Density-matrix bounds for MgBH as the B–H bond stretches, (4e, 7o)

The model geometry is Cs, with these bond lengths in Å: Mg–B 2.40; B–H 1.24. Angle: H–B–Mg 108°. From there B–H is set to r = 1.1, 1.24, 1.5, 1.8 and 2.1 Å, the pieces moving rigidly. At each point H is the Coulomb Hamiltonian of 4 electrons in the 7 natural orbitals of a ¹A′ CASSCF/def2-SVP solution, with 7 inner orbitals (6 a′, 1 a″) kept full. This finite model is defined by its integrals in double precision, and its lower bounds say nothing about the continuum.

Orbitals at 1.24 Å (Cs labels; main atomic weights; outer means beyond the valence shells):
1 (a′): σ(B–H); H 1s 50%, B 2p 35%
2 (a′): σ*(Mg–B); Mg 3s 40%, B 2p 29%, B 2s 23%
3 (a′): mixed; B 2p 58%, Mg 3p 23%
4 (a′): σ*(B–H); H 1s 48%, B 2p 34%
5 (a″): B 2pπ
6 (a′): outer H s
7 (a″): outer

E(r) is H's lowest singlet eigenvalue, in millihartree (mEh) from −224.619 hartree. The correlation energy will mean its depth below the restricted Hartree–Fock solution of H that is reached from Φ, the closed-shell determinant of these orbitals with most weight in that state. How do the lower bounds hold up along this path, and do MP2 or coupled cluster fall below them?

Energy bounds are rounded outwards (lower ones down, upper ones up), and MP2, CCSD and CCSD(T) energies towards E. The bounds' gaps, and the percentages that follow, come from the printed numbers.

⟨H⟩ is linear in the one- and two-electron density matrices (the moments), so its minimum under conditions that every state obeys is a lower bound, here certified in interval arithmetic. The minimizing moments are called the optimum. With annihilators a, occupations n = a†a and their total N, ⟨B†B⟩ ≥ 0 for any linear combination B of monomials aa (D), a†a† (Q) or a†a (G). For aaa (T1) or a†aa (T2), the three-electron terms cancel in ⟨B†B + BB†⟩ ≥ 0. The moments are spin-invariant, and obey the sum rules ⟨X(N − 4)⟩ = ⟨XS_z⟩ = 0 for X = 1 or a†a.

Full CI gives the trial state Ψ (¹A′), which is numerically exact, so the gaps below are the lower bounds' own slack.
r | natural occupations | weight of Φ | correlation energy | E ≤
1.1 Å | 1.97 1.68 0.31 0.01 0.01 0.01 0.00 | 0.83 | 73.9 | −66.173
1.24 Å | 1.97 1.69 0.31 0.02 0.01 0.01 0.00 | 0.83 | 74.9 | −74.994
1.5 Å | 1.95 1.70 0.30 0.03 0.01 0.01 0.00 | 0.83 | 78.2 | −57.935
1.8 Å | 1.92 1.70 0.29 0.07 0.01 0.01 0.00 | 0.82 | 84.1 | −24.501
2.1 Å | 1.85 1.72 0.26 0.15 0.01 0.01 0.00 | 0.80 | 93.3 | 4.293

Lower bounds, with each gap as a share of the correlation energy:
r | DQ | DQG | DQG+T1 | DQG+T1+T2
1.1 Å | −110.5 (60%) | −68.30 (2.9%) | −67.826 (2.2%) | −66.206 (0.045%)
1.24 Å | −124.7 (66%) | −77.27 (3.0%) | −76.716 (2.3%) | −75.034 (0.053%)
1.5 Å | −117.7 (76%) | −60.44 (3.2%) | −59.756 (2.3%) | −57.991 (0.072%)
1.8 Å | −97.3 (87%) | −27.32 (3.4%) | −26.409 (2.3%) | −24.573 (0.086%)
2.1 Å | −82.2 (93%) | −0.01 (4.6%) | 1.82 (2.7%) | 4.127 (0.18%)
mean seconds | 0.2 | 0.3 | 0.7 | 3.9

Next is the DQG optimum, uncertified. An eigenvalue is the least value of a condition's mean square over B with coefficients of norm 1 (– if above −10⁻⁵).
r | DQG gap | largest difference from Ψ's occupations | T1 eigenvalue | T2 eigenvalue | gap closed by T1
1.1 Å | 2.127 | 0.0044 | −0.0020 | −0.0055 | 22%
1.24 Å | 2.276 | 0.0038 | −0.0027 | −0.0065 | 24%
1.5 Å | 2.505 | 0.0043 | −0.0045 | −0.0085 | 27%
1.8 Å | 2.819 | 0.0057 | −0.0064 | −0.014 | 32%
2.1 Å | 4.303 | 0.011 | −0.012 | −0.020 | 43%

At 1.24 Å, Ψ has the leading weights |2200000⟩ 0.830, |2020000⟩ 0.150, |0202000⟩ 0.0064 (digits are occupations of that point's natural orbitals, in order). The DQG optimum violates T2, for example on orbitals 1 [σ(B–H)], 2 [σ*(Mg–B)], 3 [mixed] and 4 [σ*(B–H)]. Take B₁ = a†₄↓a₃↑a₁↑ and B₂ = a†₄↓a₄↑a₂↑ (braces are anticommutators).
rounded mean of | Ψ | DQG
{B₁†, B₁} = n₁↑n₃↑(1−n₄↓) + (1−n₁↑)(1−n₃↑)n₄↓ = n₄↓ + n₁↑n₃↑ − n₁↑n₄↓ − n₃↑n₄↓ | 0.1571 | 0.1544
{B₂†, B₂} = n₂↑n₄↑(1−n₄↓) + (1−n₂↑)(1−n₄↑)n₄↓ | 0.0007 | −0.0001
{B₁†, B₂} = [(1−n₄↓) + n₄↓]a†₁↑a†₃↑a₄↑a₂↑ = a†₁↑a†₃↑a₄↑a₂↑ | −0.0077 | −0.0122
The last column's −0.0001 for B₂ is already impossible, and the cross term makes it worse. For B = B₁ + 8B₂, ⟨B†B + BB†⟩ = 0.1544 − 64×0.0001 − 16×0.0122 = −0.0472, against 0.0787 in Ψ. Alone, this 2×2 block gives E ≥ −77.21, closing 2.6% of the gap.

That optimum also violates T1, for example on orbitals 1 [σ(B–H)], 2 [σ*(Mg–B)], 4 [σ*(B–H)], 5 [B 2pπ] and 6 [outer H s]. Take B₁ = a₆↓a₆↑a₅↑, B₂ = a₅↑a₄↓a₄↑, B₃ = a₅↑a₂↓a₂↑ and B₄ = a₅↑a₁↓a₁↑.
rounded mean of | Ψ | DQG
{B₁†, B₁} = n₅↑n₆↑n₆↓ + (1−n₅↑)(1−n₆↑)(1−n₆↓) = 1 − n₅↑ − n₆↑ − n₆↓ + n₅↑n₆↑ + n₅↑n₆↓ + n₆↑n₆↓ | 0.99094 | 0.99138
{B₂†, B₂} = n₄↑n₄↓n₅↑ + (1−n₄↑)(1−n₄↓)(1−n₅↑) | 0.98553 | 0.98412
{B₃†, B₃} = n₂↑n₂↓n₅↑ + (1−n₂↑)(1−n₂↓)(1−n₅↑) | 0.15527 | 0.15526
{B₄†, B₄} = n₁↑n₁↓n₅↑ + (1−n₁↑)(1−n₁↓)(1−n₅↑) | 0.01279 | 0.01144
{B₁†, B₂} = [n₅↑ + (1−n₅↑)]a†₆↑a†₆↓a₄↓a₄↑ = a†₆↑a†₆↓a₄↓a₄↑ | 0.00484 | 0.00522
{B₁†, B₃} = [n₅↑ + (1−n₅↑)]a†₆↑a†₆↓a₂↓a₂↑ = a†₆↑a†₆↓a₂↓a₂↑ | −0.00184 | −0.00432
{B₁†, B₄} = [n₅↑ + (1−n₅↑)]a†₆↑a†₆↓a₁↓a₁↑ = a†₆↑a†₆↓a₁↓a₁↑ | −0.05371 | −0.05666
{B₂†, B₃} = [n₅↑ + (1−n₅↑)]a†₄↑a†₄↓a₂↓a₂↑ = a†₄↑a†₄↓a₂↓a₂↑ | −0.00419 | −0.00972
{B₂†, B₄} = [n₅↑ + (1−n₅↑)]a†₄↑a†₄↓a₁↓a₁↑ = a†₄↑a†₄↓a₁↓a₁↑ | −0.08688 | −0.08900
{B₃†, B₄} = [n₅↑ + (1−n₅↑)]a†₂↑a†₂↓a₁↓a₁↑ = a†₂↑a†₂↓a₁↓a₁↑ | 0.00450 | 0.01027
For B = B₁ + 2B₂ − B₃ + 21B₄, the last column gives ⟨B†B + BB†⟩ = 0.99138 + 4×0.98412 + 0.15526 + 441×0.01144 + 4×0.00522 + 2×0.00432 − 42×0.05666 + 4×0.00972 − 84×0.08900 − 42×0.01027 = −0.09050, against 1.02578 in Ψ. Alone, this 4×4 block gains next to nothing.

At 2.1 Å, where the DQG gap is largest in mEh, Ψ has the leading weights |2200000⟩ 0.797, |2020000⟩ 0.112, |0202000⟩ 0.052. The DQG optimum violates T2, for example on orbitals 1 [σ(B–H)], 2 [σ*(Mg–B)], 3 [nonbonding] and 4 [σ*(B–H)]. Take B₁ = a†₄↓a₃↑a₁↓ and B₂ = a†₄↓a₄↑a₂↓.
rounded mean of | Ψ | DQG
{B₁†, B₁} = n₁↓n₃↑(1−n₄↓) + (1−n₁↓)(1−n₃↑)n₄↓ = n₄↓ + n₁↓n₃↑ − n₁↓n₄↓ − n₃↑n₄↓ | 0.171 | 0.170
{B₂†, B₂} = n₂↓n₄↑(1−n₄↓) + (1−n₂↓)(1−n₄↑)n₄↓ | 0.005 | 0.001
{B₁†, B₂} = [(1−n₄↓) + n₄↓]a†₁↓a†₃↑a₄↑a₂↓ = a†₁↓a†₃↑a₄↑a₂↓ | 0.020 | 0.031
In the last column the cross term's size exceeds the Cauchy–Schwarz limit √(0.170×0.001) = 0.013. For B = B₁ − 4B₂, ⟨B†B + BB†⟩ = 0.170 + 16×0.001 − 8×0.031 = −0.062, against 0.091 in Ψ. Alone, this 2×2 block gives E ≥ 0.14, closing 3.5% of the gap.

That optimum also violates T1, for example on orbitals 1 [σ(B–H)], 2 [σ*(Mg–B)], 3 [nonbonding] and 4 [σ*(B–H)]. Take B₁ = a₄↓a₄↑a₂↑, B₂ = a₄↓a₃↑a₁↑ and B₃ = a₄↑a₃↓a₁↑.
rounded mean of | Ψ | DQG
{B₁†, B₁} = n₂↑n₄↑n₄↓ + (1−n₂↑)(1−n₄↑)(1−n₄↓) = 1 − n₂↑ − n₄↑ − n₄↓ + n₂↑n₄↑ + n₂↑n₄↓ + n₄↑n₄↓ | 0.1764 | 0.1736
{B₂†, B₂} = n₁↑n₃↑n₄↓ + (1−n₁↑)(1−n₃↑)(1−n₄↓) | 0.0058 | 0.0060
{B₃†, B₃} = n₁↑n₃↓n₄↑ + (1−n₁↑)(1−n₃↓)(1−n₄↑) | 0.0054 | 0.0054
{B₁†, B₂} = [n₄↓ + (1−n₄↓)]a†₂↑a†₄↑a₃↑a₁↑ = a†₂↑a†₄↑a₃↑a₁↑ | 0.0193 | 0.0280
{B₁†, B₃} = −[n₄↑ + (1−n₄↑)]a†₂↑a†₄↓a₃↓a₁↑ = −a†₂↑a†₄↓a₃↓a₁↑ | −0.0205 | −0.0309
{B₂†, B₃} = [n₁↑ + (1−n₁↑)]a†₃↑a†₄↓a₄↑a₃↓ = a†₃↑a†₄↓a₄↑a₃↓ | −0.0029 | −0.0022
For B = B₁ − 2B₂ + 3B₃, the last column gives ⟨B†B + BB†⟩ = 0.1736 + 4×0.0060 + 9×0.0054 − 4×0.0280 − 6×0.0309 + 12×0.0022 = −0.0248, against 0.0828 in Ψ. Alone, this 3×3 block gives E ≥ 0.01, closing 0.5% of the gap.

MP2, CCSD (iterated from the CISD amplitudes) and CCSD(T) are floating-point values for the same H, on the restricted Hartree–Fock solution that Φ relaxes to. A ? means that the printed bounds do not decide. Unmarked values lie above E.
r | HOMO–LUMO gap (hartree) | MP2 | CCSD | CCSD(T)
1.1 Å | 0.25 | −36.4 | −65.62 | −66.042
1.24 Å | 0.25 | −45.0 | −74.43 | −74.853
1.5 Å | 0.26 | −26.8 | −57.34 | −57.794
1.8 Å | 0.26 | 8.9 | −23.96 | −24.429
2.1 Å | 0.26 | 41.3 | 5.21 | 4.153 ?
None of the values shown falls below a lower bound.

One point's lower bound and another's upper bound enclose E(2.1 Å) − E(1.24 Å), which the trial energies put at 79.287.
conditions | at least | at most | width over that
DQG | −0.01 − (−74.994) = 74.984 | 4.293 − (−77.27) = 81.563 | 8.3%
DQG+T1 | 1.82 − (−74.994) = 76.814 | 4.293 − (−76.716) = 81.009 | 5.3%
DQG+T1+T2 | 4.127 − (−74.994) = 79.121 | 4.293 − (−75.034) = 79.327 | 0.26%
DQG proves that 1.24 Å is the lowest of these points in this orbital space, whereas DQ cannot rule out 1.1 Å, 1.5 Å, 1.8 Å or 2.1 Å.